The magnetization curve of the spin-(½, 1, ½) Heisenberg ladder with decorated rungs

Each cell n ∈ ℤ has spins aₙ, bₙ and cₙ of lengths ½, 1 and ½ (ħ = 1), and

H = H₀ − h Sᶻ_total, with H₀ = Σₙ [aₙ·aₙ₊₁ + cₙ·cₙ₊₁ + 0.75 (aₙ·bₙ + bₙ·cₙ)].

Bound M, the ground state's Sᶻ per cell, for h ≥ 0.

Bounds on energies, M and h are rounded outwards (lower ones down, upper ones up). Widths come from the printed bounds.

Let e(h) be the ground-state energy per cell. At h = 2.25, the translates of

K = a₂·a₃ + c₁·c₂ + 0.75 a₂·b₂ + 0.75 b₂·c₂ − 1.5 aᶻ₂ − 0.75 aᶻ₃ − 2.25 bᶻ₂ − 0.75 cᶻ₁ − 1.5 cᶻ₂

add up to H. The lowest sectors of K begin at −2.587 for total Sᶻ = 0 (14 states), −3.892 for 1 (11), −3.668 for 2 (5) and −3.25 for 3 (1). So e(2.25) ≥ −3.892.

Below, L ≤ e comes in the same way from clusters of up to ten spins, with optimized weights. These are separate certificates, which are not printed, and L(2.25) = −3.632 improves on the bound from K. A matrix-product state with ⟨H₀⟩ ≤ ε and magnetization m (both rounded safely) gives e ≤ U = ε − hm, rounded up. Reversing all spins shows that M ≥ 0 for h > 0. A ground state at h is a trial state at h′, so (h′ − h)M ≤ U(h) − L(h′), and the best h′ on each side gives the last column. A cluster certificate proves M = 2 for h > 3.001.

h | ε | m | U | L | proved M
0 | −1.7819 | 0 | −1.7819 | −1.838 | within ±0.31
0.25 | −1.7539 | 0.1448 | −1.7901 | −1.859 | 0 to 0.57
0.5 | −1.6543 | 0.4129 | −1.8607 | −1.937 | 0.04 to 0.82
0.75 | −1.5219 | 0.6262 | −1.9915 | −2.071 | 0.26 to 0.99
1 | −1.3668 | 0.8043 | −2.1711 | −2.267 | 0.46 to 1.13
1.25 | −1.2059 | 0.9479 | −2.3907 | −2.482 | 0.63 to 1.23
1.5 | −1.0611 | 1.0534 | −2.6412 | −2.735 | 0.76 to 1.33
1.75 | −0.8922 | 1.1575 | −2.9178 | −3.015 | 0.87 to 1.42
2 | −0.7017 | 1.2591 | −3.2199 | −3.308 | 0.98 to 1.49
2.25 | −0.4699 | 1.368 | −3.5479 | −3.632 | 1.08 to 1.58
2.5 | −0.1637 | 1.4967 | −3.9054 | −3.982 | 1.19 to 1.69
2.75 | 0.2944 | 1.6707 | −4.3 | −4.335 | 1.33 to 1.81
3 | 1.25001 | 2 | −4.74999 | −4.75001 | 1.65 to 2
3.25 | 1.25 | 2 | −5.25 | −5.25 | 2

The trial magnetization rises at every step of this grid until it saturates.

At h = 1.5, the rows 0.75 and 2.25 give (−2.071 + 2.6412)/0.75 ≤ M ≤ (−2.6412 + 3.632)/0.75. That interval depends on the cluster (a run of sites in the order a₁, b₁, c₁, a₂, …) as follows. The row c₁…a₃ beats the −3.892 of K on the same cluster, because K has simple weights in place of the optimal ones.

best of up to three clusters of each length, by the sum of both L | L(0.75) | L(2.25) | M(1.5) | width, as a part of saturation | time
c₁…a₃ | −2.462 | −3.887 | 0.23 to 1.67 | 72% | 0.06 s
a₁…c₂ | −2.373 | −3.873 | 0.35 to 1.65 | 65% | 0.08 s
a₁…a₃ | −2.244 | −3.778 | 0.52 to 1.52 | 50% | 0.2 s
c₁…a₄ | −2.112 | −3.685 | 0.70 to 1.40 | 35% | 0.3 s
a₁…c₃ | −2.097 | −3.675 | 0.72 to 1.38 | 33% | 1 s
first table (up to 10 spins) | −2.071 | −3.632 | 0.76 to 1.33 | 29% | 2 s

The rounded table can't prove an exactly flat plateau, but it limits how wide one can be. A state of magnetization M has ⟨H₀⟩ ≥ L + hM for every row of the first table. To be a ground state it must lie at or below every trial energy, which is possible only between the fields listed here for chosen values of M.

M | ⟨H₀⟩ ≥ | lowest h | highest h
0 | −1.838 | 0 | (−1.6543 + 1.838)/0.4129 ≤ 0.45
1 | −1.232 | (−1.232 + 1.5219)/(1 − 0.6262) ≥ 0.77 | (−0.7017 + 1.232)/(1.2591 − 1) ≤ 2.05